Three electrons in a double well, in one dimension

Three electrons (ħ = m = 1) move in the continuum on the whole line, in the potential v(x) = −6/cosh²(x + 1) − 6.5/cosh²(x − 1). They have the softened Coulomb repulsion w(r) = 1/√(r² + 0.25). E is the lowest doublet, and E′ the lowest quartet.

Bounds, including those on v and orbital energies, are rounded outwards (lower ones down, upper ones up). Gaps come from the printed numbers.

Cutting the line at ±5 with Neumann conditions can only lower E, and v ≥ −0.009 outside. With one, two or three electrons out there, their repulsion dropped and the rest bounded as below, the energy is at least −10.499 − 0.009 = −10.508, −5.769 − 2 × 0.009 = −5.787 or −3 × 0.009 = −0.027. So a lower bound for |x| < 5 holds on the whole line, up to −10.508.

Inside the cuts, orbitals 1 to 5 have energies of at least −5.769, −5.038, −3.300, −1.917, −0.714. Dropping w gives E ≥ −2 × 5.769 − 5.038 = −16.576.

A preliminary trial state gives E ≤ −13.88. Bazley's inequality w ≥ P[P(w + c)⁻¹P]⁻¹P − c holds for any projection P and shift c > 0. If P keeps the orbital products with energy under the cutoff −13.88 + 3c, all others stay at or above −13.88, and a finite matrix gives the bound. Projected singly, the pairs in the orbitals (1,1,2), even or odd under exchange, would trade means for harmonic means:
pair | number | ⟨w⟩ | 1/⟨1/(w + 0.7)⟩ − 0.7
(1,1) even | 1 | 1.197 | 1.057
(1,2) odd | 1.5 | 0.959 − 0.314 ≈ 0.645 | 0.604
(1,2) even | 0.5 | 0.959 + 0.314 ≈ 1.273 | 1.127
First order is about −16.576 + 1.197 + 1.5 × 0.645 + 0.5 × 1.273 ≈ −13.775. The cutoff −11.78 keeps twelve doublets and gives −13.930. The best trial state's main configurations in the first eight orbitals have these uncertified weights.
orbitals | energy | in that matrix's lowest state | in the best trial state
(1,1,2) | −2 × 5.769 − 5.038 = −16.576 | 0.9690 | 0.9637
(1,2,3) | −5.769 − 5.038 − 3.300 = −14.107 | 0.0185 | 0.0193
(1,1,4) | −2 × 5.769 − 1.917 = −13.455 | 0.0054 | 0.0064
(1,1,3) | −2 × 5.769 − 3.300 = −14.838 | 0.0060 | 0.0062
(2,3,3) | −5.038 − 2 × 3.300 = −11.638 | left out | 0.0013
(1,2,4) | −5.769 − 5.038 − 1.917 = −12.724 | 0.0005 | 0.0006
(1,2,5) | −5.769 − 5.038 − 0.714 = −11.521 | left out | 0.0006
all others | – | 0.0006 | 0.0019

Rayleigh–Ritz with walls at ±5 gives upper bounds, and gaps are relative to w's effect, 2.69.
c | cutoff | Neumann states | lower | upper | gap | time
0.7 | −11.78 | 12 | −13.930 | −13.867 | 2.3% | 20 ms
1.5 | −9.38 | 39 | −13.898 | −13.879 | 0.71% | 30 ms
3 | −4.88 | 151 | −13.8877 | −13.8837 | 0.15% | 40 ms
7 | 7.12 | 1021 | −13.88503 | −13.88467 | 0.013% | 0.43 s
So −13.88503 ≤ E ≤ −13.88467. Removing electrons in turn (the least spin is lowest, by Lieb–Mattis) leaves two electrons in [−10.49887, −10.49885], costing 3.38580 to 3.38618, then one electron in [−5.76830, −5.76829], costing 4.73055 to 4.73058.

The same method encloses the other state.
state | bound without w (inside the cuts) | main orbitals and weight | lower | upper | minus E
lowest quartet | −14.107 | (1,2,3), 98% | −11.985373 | −11.985281 | [1.899297, 1.899749]

Other repulsions give:
w | E | E′ − E
0.1/√(r² + 0.25) | [−16.29563, −16.29559] | [2.40697, 2.40703]
0.25/√(r² + 0.25) | [−15.88190, −15.88176] | [2.31654, 2.31673]
0.5/√(r² + 0.25) | [−15.20352, −15.20310] | [2.17132, 2.17186]
1.5/√(r² + 0.25) | [−12.6151, −12.6136] | [1.64711, 1.64915]